18 + 10 unequal charges on the sphere S³ with the Yukawa repulsion exp(−2r)/r

28 classical particles lie on the unit sphere in ℝ⁴: 18 of kind A with charge q = 1 and 10 of kind B with charge q = 6. A pair at chord distance r has the energy qq′ times exp(−2r)/r. Enclose the lowest total energy E₀.

Bounds are rounded outwards (lower ones down, upper ones up). Unless stated otherwise, gaps come from the printed bounds.

Write exp(−2r)/r as f(t), with t = x·y = 1 − r²/2. The zonal polynomials of S³ are P₁ = t, P₂ = (4t² − 1)/3, P₃ = 2t³ − t, P₄ = (16t⁴ − 12t² + 1)/5, … By the addition theorem, Σ_ij z_i z_j P_k(t_ij) ≥ 0 for any weights z.

First take z = q. Then any h = Σ c_k P_k ≤ f with c₁, c₂, … ≥ 0 gives E₀ ≥ [6084c₀ − 378h(1)]/2, as Σq = 78 and Σq² = 378. That is the Delsarte–Yudin problem for M = 338/21 ≈ 16.095 equal particles. If their low multipoles vanished, a particle's partners would have Σ t^j = M⟨t^j⟩ − 1, with the uniform average ⟨t^j⟩, that is −1, 3.0238, −1, 1.0119, −1, … The best h of degree m touches f at the nodes t of their Gauss or Radau rule, with weights w, and proves 189 Σ w f. The table uses the unrounded t and w.
m | t (w) | f(t) | lower bound
1 | −0.066 (15.1) | 0.03691 | 105.3
2 | −1 (2.77), 0.144 (12.33) | 0.009158, 0.05577 | 134.7
3 | −0.583 (6.39), 0.313 (8.71) | 0.01600, 0.08178 | 153.9
4 | −1 (0.52), −0.496 (6.46), 0.336 (8.12) | 0.009158, 0.01817, 0.08652 | 155.8

A single h touches f at the same t for all pairs, whatever their charges. Instead give pairs of the kinds a and b their own h_ab = c_ab + Σ G_k[a, b] P_k ≤ f. If the matrices G_k are positive semidefinite, each multipole term T_k = ½ Σ_ij q_i q_j G_k[a_i, a_j] P_k(t_ij) is nonnegative, and E is a constant plus Σ_pairs qq′(f − h_ab) + Σ T_k. A certificate of degree 4, checked in interval arithmetic, is
h_AA = 0.08485 + 0.2007 P₁ + 0.2129 P₂ + 0.1796 P₃ + 0.0917 P₄
h_AB = 0.08205 + 0.1612 P₁ + 0.1472 P₂ + 0.0886 P₃ + 0.0297 P₄
h_BB = 0.073 + 0.1295 P₁ + 0.1018 P₂ + 0.0461 P₃ + 0.0097 P₄
The G_k pass an exact positivity test, with determinants 5.2×10⁻⁶, 5.4×10⁻⁶, 0.00043, 7.4×10⁻⁶. The constant is qq′c_ab for each pair, less ½q² Σ_k G_k[a, a] for each particle:
E₀ ≥ 153 × 0.08485 + 1080 × 0.08205 + 1620 × 0.073 − 9 × 0.6849 − 180 × 0.2871 = 162.01395.

Semidefinite programs give the best certificates. The middle columns are the dual optimum's nearest shell with at least 0.05 partners, as t (partners), and are uncertified.
degree | A around A | A around B | B around B | lower bound | seconds
1 | 0.034 (17) | −0.031 (18) | −0.099 (9) | 105.7 | 0.04
2 | 0.298 (14.82) | 0.199 (14.05) | 0.088 (7.56) | 135.9 | 0.06
4 | 0.662 (7.31) | 0.444 (7.99) | 0.22 (5.83) | 162.13 | 0.1
5 | 0.716 (5.1) | 0.464 (7.99) | 0.213 (5.83) | 163.76 | 0.2
6 | 0.727 (3.8) | 0.484 (8.13) | 0.218 (5.46) | 164.63 | 0.2
10 | 0.734 (2.94) | 0.503 (7.96) | 0.228 (5.04) | 165.373 | 0.4
18 | 0.736 (2.88) | 0.503 (7.99) | 0.227 (5.03) | 165.375 | 0.7

The best of 800 numerical descents has its nearest pairs in these ranges (up to four in a row).
pairs | t (partners) | energy of all such pairs
A around A | 0.78 to 0.58 (4), 0.42 (0.22), 0.27 to −0.08 (5.78), −0.15 to −0.51 (5.44) | 14.80503
A around B | 0.59 to 0.41 (6.9), 0.29 to 0.21 (0.5), 0.14 to 0.09 (0.3), 0.01 to −0.75 (9.8) | 74.98282
B around B | 0.31 to 0.16 (5), −0.28 to −0.38 (2), −0.56 to −0.58 (0.6), −0.73 to −0.82 (1.4) | 76.26018
So 165.375 ≤ E₀ ≤ 166.049. Relative to the upper bound, the gap is 6.2% with a single h of degree 4, and with matrices 36% at degree 1, 18% at 2, 2.4% at 4, 1.4% at 5, 0.85% at 6, 0.41% at 10 and 0.41% at 18.

From unrounded values, the last gap comes from f − h on AB pairs (24%), T₇ (19%), f − h on BB pairs (12%), T₈ (12%) and other terms, each no larger (33% in all). In the degree-18 certificate, the top eigenvectors of G₁, G₂, …, times the charges, weight a B 4.49, 3.67, 2.62, 1.42, 0.2, −0.91, −1.8, −2.33 times as much as an A, against the charge ratio 6.